Stability against breakup of charges (−1, −1, −1, −1, +4) of masses (2, 2, 2, 2, 1)

Five point charges move in continuous three-dimensional space, with H = Σ pᵢ²/2mᵢ + Σᵢ<ⱼ qᵢqⱼ/rᵢⱼ and ħ = 1. Particles 1 to 5 have charges −1, −1, −1, −1, +4 and masses 2, 2, 2, 2, 1. E is the bottom of the spectrum, at zero total momentum. No exclusion principle is imposed, as if identical particles were bosons or all had different internal states. Labels such as 15 name groups of particles. Is there a bound state, and by how much?

All bounds are rounded outwards (lower ones down, upper ones up). Percentages come from the printed numbers and, except the first trial function's, are rounded down.

By the HVZ theorem the continuum starts at the lowest breakup into two fragments. A trial energy proves binding only against lower bounds on those. A fragment with no attraction counts as 0, and a pair with attraction −g/r and ν = 1/mᵢ + 1/mⱼ has −g²/(2ν). Triples are bounded below by a verified local energy (Barta) or by their pairs, and quadruples by a splitting into triples. Upper bounds come from Gaussians or from their own breakups. Rounded outwards:
15, 25, 35, 45: g = 4, ν = 1.5, energy [−5.3334, −5.3333]
125, 135, 145, 235, 245, 345: [−9.8093, −9.7951], at least 83% below its pair 15
1235, 1245, 1345, 2345: [−13.1606, −12.8483]

The breakups, up to symmetry, are:
fragments | their charges | energy
1235 + 4 | +1, −1 | [−13.1606, −12.8483]
125 + 34 | +2, −2 | [−9.8093, −9.7951]
123 + 45 | −3, +3 | [−5.3334, −5.3333]
1234 + 5 | −4, +4 | 0
The lowest is 1235 + 4. If the lowest breakup has oppositely charged fragments, their 1/r tail binds them. Here every breakup is of that type. So the system is bound whatever a trial function gives.

A first trial function is exp(−Σ aᵢⱼrᵢⱼ²), with a₁₅ = a₂₅ = a₃₅ = a₄₅ = 1.1 and the rest zero. Its kinetic energy is (3/2)Σaν ≈ (3/2)(4 × 1.1 × 1.5) ≈ 9.90. Each ⟨1/r⟩ is √(8/(πΩ)), where Ω is the pair's resistance in a network of conductances aᵢⱼ: Ω₁₂ = Ω₁₃ = Ω₁₄ = Ω₂₃ = Ω₂₄ = Ω₃₄ = 1.818, Ω₁₅ = Ω₂₅ = Ω₃₅ = Ω₄₅ = 0.9091. The potential energy is 6 × 1.184 − 16 × 1.674 ≈ −19.68. The total, about −9.78, is 26% short of −13.1606.

Sums of such Gaussians, symmetrized and with every aᵢⱼ locally optimized as a random search adds terms, under a growing cap on their widths, give in ball arithmetic the upper bounds U. Margins are relative, and rounded down.
Gaussians | U | margin below −13.1606 | below −12.8483 (no proof) | seconds
1 | −13.38 | 1.66% | 4.13% | 0.03
4 | −14.41 | 9.49% | 12.1% | 0.2
12 | −14.49 | 10.1% | 12.7% | 1.2
35 | −14.5055 | 10.2% | 12.8% | 4.6
100 | −14.5062 | 10.2% | 12.9% | 19
300 | −14.5062 | 10.2% | 12.9% | 120

U first passes −13.1606 with one Gaussian. The system is bound, by at least 1.34. A separate splitting of H into triples gives E ≥ −15.426, so the binding energy is at most 2.58.

In the last trial state (⟨1/r⟩ is rounded so as to raise the energy, and ⟨r⟩ is uncertified):
pairs | qᵢqⱼ | ⟨1/r⟩ | ⟨r⟩ | ⟨r⟩ of the pair alone
12, 13, 14, 23, 24, 34 | +1 | 1.6132 | 0.834 | –
15, 25, 35, 45 | −4 | 2.4182 | 0.633 | 0.563